Certifying the spin gap of a seven-site piece of the triangular lattice in the Hubbard model

The sites, with one orbital each, lie on a triangular grid:

 1   2   3   4
   5       6   7

The nine nearest-neighbour bonds are 1–2–3–4, 6–7, 1–5, 2–5, 3–6, 4–6 and 4–7. The Hamiltonian is H = −t Σ hᵢⱼ + Σ εᵢnᵢ + U Σ nᵢ↑nᵢ↓, where hᵢⱼ = Σσ (c†ᵢσ cⱼσ + h.c.) hops along a bond. Here t = 1 and U = 2, so energies are in units of t. The site energy εᵢ is 3 on site 3, and 0 elsewhere.

For seven electrons in this finite lattice model, E(S) is the lowest energy with total spin S. Which spin lies lowest, and by how much?

Bounds are rounded outwards (lower ones down, upper ones up, after a tiny safety margin that can shift even round values). Gaps and percentages come from the rounded numbers.

The one-electron levels are −2.338, −2, 0.567, 1 (three times) and 3.770, so seven free electrons leave an open shell, with one in the three orbitals at 1.

S | multiplets | free electrons | E(S) ≤ (numerical eigenvector)
1/2 | 784 | −6.54 | −3.518
3/2 | 392 | −6.11 | −3.280
5/2 | 48 | −3.11 | −1.354
7/2 | 1 | 3.00 | 3.001

The trial states suggest Δ = E(3/2) − E(1/2) ≈ 0.238, but a positive lower bound on Δ needs a lower bound on E(3/2) above −3.518. We minimize ⟨H⟩ over moments for which ⟨A†B⟩ is a positive semidefinite matrix, and verify the dual solution in interval arithmetic. The sector enters as ⟨A†Z⟩ = 0 for Z = Σnᵢ − 7 and the total Sᶻ − S and S⁺, which annihilate a multiplet's top state. Moments are averaged over the four permutations of the sites that preserve H. Rung 0 draws A and B from 1, cᵢσ, nᵢ, nᵢ↑nᵢ↓, cᵢ↑cᵢ↓ and the spins Sᵢ, and each later rung adds a family, all together with adjoints, spin-rotated images and i ↔ j.

rung | added | moments | seconds | E(1/2) ≥ | E(3/2) ≥ | Δ ≥ | Δ ≤
0 | – | 165 and 165 | 0.1 | −5.716 | −4.891 | −1.373 | 2.436
1 | nᵢ↓cᵢ↑ on the 7 sites | 233 and 233 | 0.2 | −4.254 | −3.594 | −0.076 | 0.974
2 | Sᶻᵢcⱼ↑ + S⁻ᵢcⱼ↓ on the 9 bonds | 496 and 496 | 0.5 | −3.701 | −3.420 | 0.098 | 0.421
3 | Sᶻᵢcₖ↑ + S⁻ᵢcₖ↓ on the 5 pairs i, k two bonds apart | 739 and 739 | 0.9 | −3.671 | −3.406 | 0.112 | 0.391
4 | c†ᵢσ cⱼσ′ and cᵢσ cⱼσ′ on the 9 bonds | 999 and 999 | 2.0 | −3.628 | −3.345 | 0.173 | 0.348
5 | nᵢcⱼ↑ on the 9 bonds | 1379 and 1379 | 4.4 | −3.598 | −3.313 | 0.205 | 0.318
6 | c†ⱼ↓cᵢ↑cᵢ↓ on the 9 bonds | 1859 and 1859 | 7.7 | −3.549 | −3.291 | 0.227 | 0.269

Rung 2 is the first to prove Δ > 0, and the last bracket is 18% as wide as the expected gap. For the other spins, rung 0 without the condition on S⁺ gives E(S) ≥ −1.879 for all S ≥ 5/2. So the ground state is a doublet, and these bounds put every other spin at least 0.227 higher. Here the sectors are small enough for verified Cholesky factorizations of H − E. With the numerical eigenvectors they give −3.5183 ≤ E(1/2) ≤ −3.5182 and −3.2802 ≤ E(3/2) ≤ −3.2801, so 0.2380 ≤ Δ ≤ 0.2382. The differences of each rung's two lower bounds, 0.660, 0.281, 0.265, 0.283, 0.285 and 0.258 from rung 1 on, are only estimates. At rung 6, a rotation-invariant mixture with only ⟨S²⟩ ≥ 15/4 has 864 moments and gives E(3/2) ≥ −3.511, a loss of 0.220. Keeping Sᶻ = 3/2 but dropping the condition on S⁺ gives −3.291, with no loss at these digits.

Some uncertified moments at rung 6, beside the symmetry-averaged trial states', are:

moment | S = 1/2, optimum | S = 1/2, trial | S = 3/2, optimum | S = 3/2, trial
⟨Sᶻ₁⟩ | 0.028 | −0.004 | 0.294 | 0.320
⟨Sᶻ₂⟩ | −0.011 | −0.021 | 0.072 | 0.003
⟨Sᶻ₃⟩ | −0.005 | −0.012 | 0.069 | 0.071
⟨Sᶻ₄⟩ | 0.221 | 0.271 | 0.247 | 0.273
⟨Sᶻ₇⟩ | 0.018 | −0.0003 | 0.275 | 0.240
⟨h₁₂⟩ | 0.588 | 0.553 | 0.983 | 1.091
⟨h₁₅⟩ | 1.438 | 1.614 | 0.467 | 0.281
⟨h₂₃⟩ | 1.052 | 1.062 | 0.715 | 0.698
⟨h₃₄⟩ | 0.781 | 0.784 | 0.750 | 0.750
⟨h₄₆⟩ | 0.531 | 0.403 | 0.534 | 0.373
⟨h₄₇⟩ | 0.818 | 0.849 | 0.806 | 0.882
electrons per orbital at −2.338 | 1.960 | 1.969 | 1.962 | 1.962
electrons per orbital at −2.000 | 1.937 | 1.935 | 1.939 | 1.945
electrons per orbital at 0.567 | 1.686 | 1.735 | 1.001 | 0.989
electrons per orbital at 1.000 | 0.464 | 0.445 | 0.694 | 0.696
electrons per orbital at 3.770 | 0.025 | 0.025 | 0.017 | 0.017

For other values of U the first rungs give these lower bounds on Δ.

U | E(1/2) ≤ | E(3/2) ≤ | difference | rung 1 | rung 2 | rung 3 | rung 4 | rung 5 | rung 6
−8 | −27.360 | −20.769 | 6.591 | 6.265 | 6.336 | 6.352 | 6.445 | 6.477 | 6.574
−2 | −11.031 | −9.466 | 1.565 | 1.468 | 1.499 | 1.504 | 1.527 | 1.546 | 1.561
1 | −4.900 | −4.622 | 0.278 | 0.215 | 0.243 | 0.248 | 0.266 | 0.274 | 0.277
4 | −1.434 | −1.175 | 0.259 | −0.511 | 0.000 | 0.032 | 0.115 | 0.167 | 0.212
8 | 0.567 | 0.915 | 0.348 | −0.491 | 0.112 | 0.168 | 0.225 | 0.256 | 0.283
16 | 1.766 | 1.991 | 0.225 | −0.254 | 0.108 | 0.153 | 0.182 | 0.190 | 0.197